20 spin-polarized electrons on Haldane's sphere at 2l = 25 with V₁, V₃ and V₅ repulsion

N = 20 spin-polarized electrons share the 26 orbitals of one Landau level on a sphere, a finite shell with l = 25/2. That is the value 2l = (5/4) N of the conjugate Laughlin ν = 4/5 state. With n_m the number of pairs of angular momentum 2l − m (m odd), and Haldane's pseudopotentials V_m as coefficients,
H = n₁ + 0.4 n₃ + 0.1 n₅.
Bound the ground-state energy E.

After allowing for any numerical error, bounds are rounded outwards (lower ones down, upper ones up), and the certificate's constant down. Gaps come from the printed numbers.

The 13 numbers n_m ≥ 0 sum to 190. Spread evenly over the pair states they give 41.566, the mean energy of all 230,230 states. The occupations 01111111111000011111111110 of the L_z orbitals give E ≤ 39.473. An unrestricted determinant (0.1 s) gives E ≤ 38.991. The best vector in 5,444 occupation states (2 s) gives E ≤ 38.693. Gaps to the best upper bound are given as shares of the 2.873 gained below that mean.

Minimizing ⟨H⟩ over mean n_m, under conditions that every state obeys, bounds E from below. The rank-k density multipole has the square G_k = 20 + 2 Σ R_k(m) n_m ≥ 0, where the 6j symbol in R_k(m) = 26(−1)^m{25/2 25/2 25−m; 25/2 25/2 k} makes it a polynomial in x = (25 − m)(26 − m)/337.5 − 1: R₁ = x, R₂ = (675 x² + 2 x − 225)/448. The six holes form h_m = n_m − (7/13) w_m ≥ 0 pairs in a channel of w_m states, so n₁ ≥ 343/13, n₃ ≥ 315/13, n₅ ≥ 287/13 and so on.
The G_k with k ≤ 1 leave the bound at the trivial 0.
With G₁ and G₂ alone, the minimum 16.458 has n₃ ≈ 7.14, n₅ ≈ 136.05 and n₂₅ = 515/11, where R₂ ≈ −0.124, −0.411, 1.000 and G₁ = G₂ = 0. Dually, with rounded multipliers, every V_m ≥ 0.1453 + 0.6310 R₁ + 0.4856 R₂, and Σ R_k n_m ≥ −10, so E ≥ 190·0.1453 − 10·1.1166 ≥ 16.441.
With G₁, …, G₃ alone, the minimum 35.548 has n₁ ≈ 25.28, n₃ ≈ 5.17, n₅ ≈ 81.98 and n₁₅ ≈ 77.57, where R₃ ≈ 0.025, −0.442, −0.340, 0.252 and G₁ = G₂ = G₃ = 0. Dually, again with rounded multipliers, every V_m ≥ 0.2636 + 0.6361 R₁ + 0.5701 R₂ + 0.2497 R₃, so E ≥ 190·0.2636 − 10·1.4559 ≥ 35.525.
With G₁, …, G₄ alone, the minimum 36.391 has n₁ ≈ 30.98, n₅ ≈ 54.07, n₇ ≈ 38.70, n₁₅ ≈ 37.99 and n₁₇ ≈ 28.25, where R₄ ≈ −0.277, 0.152, 0.379, −0.431, −0.280 and G₁ = G₂ = G₃ = G₄ = 0.
With G₁, …, G₆ alone, the minimum 36.513 has n₁ ≈ 30.25, n₅ ≈ 62.59, n₇ ≈ 25.76, n₁₃ ≈ 7.69, n₁₅ ≈ 57.27 and n₂₅ ≈ 6.43, where R₆ ≈ −0.461, 0.068, −0.315, 0.308, −0.018, 1.000 and G₁ = G₂ = G₃ = G₄ = G₆ = 0.
Each row gives the bound, and the multipole that its minimum violates most, both from unrounded n_m.
conditions | E ≥ | gap | worst multipole | time
G_k, k ≤ 1 | 0.000 | 1347% | G₂ = −164 | <1 ms
G_k, k ≤ 2 | 16.458 | 774% | G₃ = −172 | <1 ms
G_k, k ≤ 3 | 35.548 | 109% | G₇ = −80 | 1 ms
G_k, k ≤ 4 | 36.391 | 80% | G₇ = −51 | 1 ms
G_k, k ≤ 5 | 36.391 | 80% | G₇ = −51 | 2 ms
G_k, k ≤ 6 | 36.513 | 76% | G₇ = −88 | 2 ms
G_k, k ≤ 8 | 37.422 | 44% | G₁₁ = −27 | 3 ms
G_k, k ≤ 10 | 37.442 | 44% | G₁₁ = −28 | 4 ms
G_k, k ≤ 12 | 37.476 | 42% | G₁₅ = −31 | 6 ms
G_k, k ≤ 16 | 37.554 | 40% | G₁₇ = −3.8 | 8 ms
G_k, k ≤ 20 | 37.568 | 39% | G₂₄ = −2.6 | 10 ms
G_k, k ≤ 25 | 37.599 | 38% | all ≥ 0 | 10 ms
all G_k, holes | 38.303 | 14% | all ≥ 0 | 20 ms

A rounded certificate for the full linear program subtracts
0.12865 G₁ + 0.07738 G₂ + 0.00855 G₁₁ + 0.03048 G₁₆ + 0.02538 G₁₇ + 0.62744 h₁ + 0.18819 h₃ + 0.02676 h₁₁ + 0.05304 h₁₃ + 0.01938 h₁₅ + 0.04033 h₁₇ + 0.01179 h₁₉
from H, leaving the constant 17.508666 and pair energies ≥ 0.109439. So E ≥ 190·0.109439 + 17.508666 ≥ 38.302. The best trial state's excess of 0.391 over that sits, by unrounded values, in G₁₆ (26%), G₁₇ (20%), G₁₁ (14%), G₂ (12%), h₁₁ (7%) and h₃ (7%), with the other 14% in smaller terms. The unrounded certificate, which isn't printed, proves the stronger 38.303.

For cubic O, O†O + OO† has no three-body part, so it constrains the n_m too. Its positivity for O = a†a†a† (T1: 33 blocks up to 4×4, 60 ms) leaves the bound as it is. Adding O = a†a†a (T2: 37 blocks up to 13×13, 0.2 s) gives 38.590 (gap 3.6%). In all, 38.590 ≤ E ≤ 38.693, with the lower bound from the run with T2, whose own certificate isn't printed.

The mean n_m for m ≤ 19 at each optimum, and the structure factor from all the unrounded n_m (uncertified):
m | x | spread evenly | linear program | + T1, T2 | best trial
1 | 0.78 | 28.65 | 26.38 | 26.38 | 26.38
3 | 0.50 | 26.31 | 24.23 | 24.23 | 24.38
5 | 0.24 | 23.97 | 22.27 | 25.13 | 25.58
7 | 0.01 | 21.63 | 30.78 | 25.53 | 24.12
9 | −0.19 | 19.29 | 18.65 | 19.76 | 20.19
11 | −0.38 | 16.95 | 15.62 | 16.41 | 16.71
13 | −0.54 | 14.62 | 13.46 | 13.80 | 13.95
15 | −0.67 | 12.28 | 11.31 | 11.32 | 11.61
17 | −0.79 | 9.94 | 9.15 | 9.62 | 9.52
19 | −0.88 | 7.60 | 7.00 | 7.64 | 7.61
G_k/20 for k = 1, …, 12, linear program: 0, 0, 0.01, 1.00, 0.10, 0.16, 0.03, 0.75, 0.31, 0.20, 0, 0.44.
+ T1, T2: 0.00, 0.03, 0.09, 0.72, 0.27, 0.19, 0.20, 0.37, 0.36, 0.29, 0.27, 0.33.
Best trial: 0.00, 0.03, 0.13, 0.66, 0.27, 0.25, 0.21, 0.33, 0.32, 0.33, 0.31, 0.31.

With the same H and other fluxes:
2l | E ≥ | E ≤
23 | 43.399 | 43.401
24 | 40.890 | 41.019
25 | 38.590 | 38.693
26 | 36.520 | 36.772
The cusp E(24) + E(26) − 2E(25) lies between 0.024 and 0.611, so it is positive.